Three electrons on a sphere around a monopole

Three electrons move on a continuous sphere of radius R = 5 bohr, pierced evenly by two flux quanta (all Landau levels, no Zeeman term). In units of R and ħ²/mR², and with kinetic momenta π, H = Σ½πᵢ² + ΣV over three pairs, with V = 5/r along the chord r. E is the lowest level with S = 1/2, L = 1.

Bounds are rounded outwards (lower ones down, upper ones up); a tiny safety margin can shift even round values. Gaps come from the printed numbers.

Shells l = 1, 2, 3, 4, … have energies 0.5, 2.5, 5.5, 9.5, … This symmetry first occurs in the configuration (1)³, and has 1, 2, 3, 1, 1, 4, 3, … multiplets at kinetic energies 1.5, 3.5, 5.5, 6.5, 7.5, 8.5, 10.5, … So r ≤ 2 gives E ≥ 1.5 + 3 × 2.5 = 9.

In Legendre polynomials 1/r = ΣPₖ and r = 4/3 − (4/5)P₁ − (4/21)P₂ − (4/45)P₃ − … By exchange symmetry and angular momentum J, that state and the first of some other symmetries have these numbers of pairs.
pair | J | ⟨1/r⟩ = ⟨P₀⟩ + ⟨P₁⟩ + … | ⟨r⟩ | S = 1/2, L = 1 | S = 3/2, L = 0 | S = 1/2, L = 2 | S = 3/2, L = 1
(1)², antisymmetric | 1 | 1 − 1/4 − 1/20 = 7/10 | 54/35 | 3/2 | 3 | 3/2 | 1
(1)², symmetric | 0 | 1 − 1/2 + 1/10 = 3/5 | 12/7 | 2/3 | 0 | 0 | 0
(1)², symmetric | 2 | 1 + 1/4 + 1/100 = 63/50 | 198/175 | 5/6 | 0 | 3/2 | 0
(1)(2), antisymmetric | 1 | 1 − 3/10 + 1/10 − 3/35 = 5/7 | 164/105 | 0 | 0 | 0 | 1/2
(1)(2), antisymmetric | 2 | 1 + 1/15 − 1/5 − 1/35 = 88/105 | 416/315 | 0 | 0 | 0 | 3/2
For S = 1/2, L = 1, first order is 1.5 + 5 × (1.0500 + 0.4000 + 1.0500), so E ≤ 14.001. Bazley's V ≥ Π(ΠV⁻¹Π)⁻¹Π, with Π projecting on this configuration, puts 1/⟨r⟩ for ⟨1/r⟩, giving 1.5 + 5 × (0.9722 + 0.3889 + 0.7365) ≈ 11.988, but the untouched levels start at 3.5, so only that much is proved.

Projecting V + c on all products under a kinetic cut leaves the others above cut − 3c. For example 1/(V + 7.8) ≈ 0.0833 − 0.0217P₁ − 0.0130P₂ − 0.00863P₃ − … Against Rayleigh–Ritz there, relative to the Coulomb shift 10.6:
cut | multiplets | c | lower | upper | gap | time
5.5 | 3 | 0 | 5.500 | 12.474 | 66% | 9 ms
8.5 | 8 | 0 | 8.500 | 12.191 | 35% | 20 ms
14.5 | 23 | 0.8 | 12.049 | 12.067 | 0.17% | 70 ms
22.5 | 48 | 3.4 | 12.0539 | 12.0619 | 0.075% | 0.33 s
35.5 | 97 | 7.8 | 12.0557 | 12.0604 | 0.044% | 2.4 s
At the last cut c = 0 would give 12.0542. Altogether 12.0557 ≤ E ≤ 12.0604. In the trial state's main configurations, the projected (and trial) state has weight 0.763 (0.759) in (1)³, 0.177 (0.180) in (1)²(2), 0.043 (0.044) in (1)(2)², 0.009 (0.009) in (1)(2)(3) and 0.004 (0.004) in (2)³, and its pairs average P₁ ≈ −0.317 (−0.317), P₂ ≈ −0.056 (−0.057) and P₃ ≈ 0.033 (0.033).

The same method encloses those other symmetries' lowest levels.
symmetry | first in | first order | lowest level | against E
S = 3/2, L = 0 | (1)³ | 1.5 + 5 × (2.1000) ≈ 12.000 | [11.5846, 11.5866] | 0.4691 to 0.4758 below
S = 1/2, L = 2 | (1)³ | 1.5 + 5 × (1.0500 + 1.8900) ≈ 16.200 | [12.7194, 12.7288] | 0.6590 to 0.6731 above
S = 3/2, L = 1 | (1)²(2) | 3.5 + 5 × (0.7000 + 0.3571 + 1.2571) ≈ 15.071 | [14.4538, 14.4577] | 2.3934 to 2.4020 above